Slowest relaxation of a stirred mixture of 3 species

N particles react by
2A ⇌ A + C, k = 1 forward, 3 back
A + B ⇌ A + C, k = 1 forward, 3 back
at rates k·nn′/N, or k·n(n − 1)/N for like reactants. Bound the master equation's least nonzero decay rate Δ, over all compositions, as N → ∞.

All bounds are rounded outwards (lower ones down, upper ones up). The percentage width comes from the printed bounds.

Write dp/dt = −Hp/N. Detailed balance holds at A:B:C = 3:3:1, so H is similar to a sum of positive terms hᵢⱼ, one for each pair of particles. Two particles: H = [[2,0,−3], [0,1,−3], [−2,−1,6]] on AA,AB,AC; and H = 0 on any other pair. So a pair term has norm at most 7.542.

Upper bounds. The fractions obey a′ = −a² + 3ac, b′ = −ab + 3ac, c′ = a² + ab − 6ac. Near an equilibrium, linear observables are eigenfunctions up to an error of order 1/√N, so each nonzero eigenvalue x of the linearized dynamics is at least Δ. Among the species present, its matrix is minus the Jacobian. For absent species it is instead minus the rate matrix of one such particle in that background, which counts as lost when a reaction leaves two of them. For example, by composition A:B:C,
0:1:0 has [[1,0,0], [0,0,0], [0,0,0]], x²(x − 1) = 0, so Δ ≤ 1.
0:0:1 has [[6,0,0], [0,0,0], [0,0,0]], x²(x − 6) = 0, so Δ ≤ 6.
0:3:1 has [[3,0,0], [0,0,0], [0,0,0]]/4, x²(4x − 3) = 0, so Δ ≤ 3/4.
3:3:1 has [[3,0,−9], [0,3,−9], [−3,−3,18]]/7, x(7x − 3)(x − 3) = 0, so Δ ≤ 3/7.

Lower bounds. H² sums products of pair terms that coincide (≥ 0), share one particle (T) or are disjoint (R ≥ 0). If T + tR ≥ κH for n particles and some fixed t, averaging over the n-subsets of N particles gives T + tR(n − 3)/(N − 3) ≥ κH(N − 2)/(n − 2). For large N the left side is at most H², so Δ ≥ κ/(n − 2). For n = 3, κ is the least generalized eigenvalue away from the zero mode. On the class of connected states on which H acts:
AAA,AAB,AAC,ABB,ABC,ACC: H = [[6,0,−6,0,0,0], [0,4,−6,0,−3,0], [−6,−2,14,0,0,−6], [0,0,0,2,−3,0], [0,−2,0,−2,7,−6], [0,0,−2,0,−1,12]], T = [[42,6,−72,0,0,36], [18,16,−66,0,−9,54], [−72,−22,156,0,9,−108], [0,0,0,2,−6,18], [0,−6,18,−4,18,−72], [12,6,−36,2,−12,72]], 8κ⁵ − 162κ⁴ + 942κ³ − 1835κ² + 831κ − 27 = 0, κ = 0.03517
So Δ ≥ 0.0351.

Lower bounds on Δ as n grows. Knabe's version uses only the n-particle gap ε and the pair term's norm, and the other columns are κ/(n − 2):
n | largest matrix | gap ε of H ≥ | Knabe (ε − 7.542)/(n − 2) | t = 0 | t = 1 | t = 100 | seconds
3 | 6 | 1.548 | none | 0.0351 | 0.0351 | 0.0351 | 0.01
4 | 10 | 1.658 | none | 0.0388 | 0.0517 | 0.103 | 0.01
5 | 15 | 1.789 | none | 0.0416 | 0.0674 | 0.165 | 0.01
7 | 28 | 2.118 | none | 0.0458 | 0.0972 | 0.266 | 0.02
10 | 55 | 2.783 | none | 0.0498 | 0.139 | 0.360 | 0.03
15 | 120 | 4.342 | none | 0.0537 | 0.203 | 0.417 | 0.08
25 | 325 | 8.73 | 0.0516 | 0.0576 | 0.307 | 0.4274 | 0.8

So 0.4274 ≤ Δ ≤ 3/7, a width of 0.27% of the upper bound. A worst state (uncertified) at n = 25, t = 100 has mean composition 43:43:14%, against 43:43:14% for the best equilibrium above.